Temple–Kato bounds from the top down for a Coulomb-plus-linear potential in two dimensions

(a) A particle in two dimensions has H = −∇² + V with V = r − 6/r (ħ²/2m = 1). E₀ < E₁ < … are its levels among radial states. Starting from a crude lower bound on E₂, enclose E₁ and then E₀.
(b) E₀ < E₁ < … are its levels with angular momentum ℓ = 1. The rest is as in (a).

Bounds are rounded outwards (lower ones down, upper ones up), and energy variances are rounded up. Gaps and percentages come from the rounded numbers as printed.

(a) Here ∇²ψ = ψ″ + ψ′/r, with weight r.

The Coulomb potential V₀ = −8/r has levels eₙ = −64/(2n + 1)². Since
  r(V − V₀ − 14/5) = r² − 14r/5 + 2 = (r − 7/5)² + 1/25 ≥ 0
min–max gives E₂ ≥ −64/25 + 14/5 = 6/25 > 1/5.

Write η for a state's mean energy and σ² for its variance. For χ = (1 + r)φ with φ = r² e^(−2r), (H + 1)χ = (r² − 2r + 5 − 5/r − 4/r²)φ. Averaging over the normalized φ², ⟨rⁿ⁺¹⟩/⟨rⁿ⟩ = (n + 6)/4, so ⟨1/r⁴⟩ = 32/15, ⟨1/r³⟩ = 16/15, ⟨1/r²⟩ = 4/5, ⟨1/r⟩ = 4/5, ⟨r⟩ = 3/2, ⟨r²⟩ = 21/8, ⟨r³⟩ = 21/4 and ⟨r⁴⟩ = 189/16. Then
  ‖χ‖² = ⟨r² + 2r + 1⟩ = 21/8 + 3 + 1 = 53/8
  (χ, (H + 1)χ) = ⟨r³ − r² + 3r − 9/r − 4/r²⟩ = 21/4 − 21/8 + 9/2 − 36/5 − 16/5 = −131/40
  ‖(H + 1)χ‖² = ⟨r⁴ − 4r³ + 14r² − 30r + 37 − 34/r − 15/r² + 40/r³ + 16/r⁴⟩ = 189/16 − 21 + 147/4 − 45 + 37 − 136/5 − 12 + 128/3 + 512/15 = 4573/80
so η₁ = −1 + (−131/40)/(53/8) = −396/265 and σ₁² = (4573/80)/(53/8) − (131/265)² < 8.39. As (H − E₁)(H − 1/5) ≥ 0, E₁ ≥ −396/265 − 8.39/(1/5 + 396/265) > −6.44613.

Now E₁ ≥ −7 serves in Temple's inequality for the lowest level. For ψ = φ = e^(−6r), (H + 36)ψ = rφ. Averaging over the normalized φ², ⟨rⁿ⁺¹⟩/⟨rⁿ⟩ = (n + 2)/12, so ⟨r⟩ = 1/6 and ⟨r²⟩ = 1/24. Then
  (ψ, (H + 36)ψ) = ⟨r⟩ = 1/6
  ‖(H + 36)ψ‖² = ⟨r²⟩ = 1/24
so η = −36 + 1/6 = −215/6 and σ² = 1/24 − (1/6)² = 1/72. Thus E₀ ≥ −215/6 − (1/72)/(−7 + 215/6) = −24797/692 > −35.83382.

Since E₀ ≤ −215/6, also (H + 215/6)(H − E₁) ≥ 0, and χ gives Kato's E₁ ≤ −396/265 + 8.39/(−396/265 + 215/6) < −1.25001.

So −35.83382 ≤ E₀ ≤ −35.83333, a gap of 0.0014% of the kinetic energy (36.2). Numerically (uncertified) E₀ ≈ −35.833620. On the same scale the lower bound misses it by 0.00055%, and the upper by 0.00080%. The interval −6.44613 ≤ E₁ ≤ −1.25001, around the numerical −2.895831, is 16% of the numerical spacing.

(b) Writing ψ = re^(iθ)f(r) makes f a radial function in 4 dimensions, with ∇²f = f″ + 3f′/r and weight r³.

The Coulomb potential V₀ = −12/r has levels eₙ = −144/(2n + 3)². Since
  r(V − V₀ − 39/8) = r² − 39r/8 + 6 = (r − 39/16)² + 15/256 ≥ 0
min–max gives E₂ ≥ −144/49 + 39/8 = 759/392 > 15/8.

For χ = (r − 1)φ with φ = e^(−3r/2), (H − 1)χ = (r² − 17r/4 + 19/4 − 3/(2r))φ. Averaging over the normalized φ², ⟨rⁿ⁺¹⟩/⟨rⁿ⟩ = (n + 4)/3, so ⟨1/r²⟩ = 3/2, ⟨1/r⟩ = 1, ⟨r⟩ = 4/3, ⟨r²⟩ = 20/9, ⟨r³⟩ = 40/9 and ⟨r⁴⟩ = 280/27. Then
  ‖χ‖² = ⟨r² − 2r + 1⟩ = 20/9 − 8/3 + 1 = 5/9
  (χ, (H − 1)χ) = ⟨r³ − 21r²/4 + 9r − 25/4 + 3/(2r)⟩ = 40/9 − 35/3 + 12 − 25/4 + 3/2 = 1/36
  ‖(H − 1)χ‖² = ⟨r⁴ − 17r³/2 + 441r²/16 − 347r/8 + 565/16 − 57/(4r) + 9/(4r²)⟩ = 280/27 − 340/9 + 245/4 − 347/6 + 565/16 − 57/4 + 27/8 = 193/432
so η₁ = 1 + (1/36)/(5/9) = 21/20 and σ₁² = (193/432)/(5/9) − (1/20)² = 481/600. As (H − E₁)(H − 15/8) ≥ 0, E₁ ≥ 21/20 − (481/600)/(15/8 − 21/20) = 31/396 > 0.078.

Now E₁ ≥ 0 serves in Temple's inequality for the lowest level. For f = φ = e^(−13r/6), (H + 169/36)f = (r + 1/(2r))φ. Averaging over the normalized φ², ⟨rⁿ⁺¹⟩/⟨rⁿ⟩ = 3(n + 4)/13, so ⟨1/r²⟩ = 169/54, ⟨1/r⟩ = 13/9, ⟨r⟩ = 12/13 and ⟨r²⟩ = 180/169. Then
  (f, (H + 169/36)f) = ⟨r + 1/(2r)⟩ = 12/13 + 13/18 = 385/234
  ‖(H + 169/36)f‖² = ⟨r² + 1 + 1/(4r²)⟩ = 180/169 + 1 + 169/216 = 103945/36504
so η = −169/36 + 385/234 = −1427/468 and σ² = 103945/36504 − (385/234)² < 0.141. Thus E₀ ≥ −1427/468 − 0.141/(1427/468) > −3.096.

Since E₀ ≤ −1427/468, also (H + 1427/468)(H − E₁) ≥ 0, and χ gives Kato's E₁ ≤ 21/20 + (481/600)/(21/20 + 1427/468) = 23895/19184 < 1.246.

So −3.096 ≤ E₀ ≤ −3.049, a gap of 0.97% of the kinetic energy (4.84). Numerically (uncertified) E₀ ≈ −3.0602. On the same scale the lower bound misses it by 0.74%, and the upper by 0.23%. The interval 0.078 ≤ E₁ ≤ 1.246, around the numerical 0.9468, is 29% of the numerical spacing.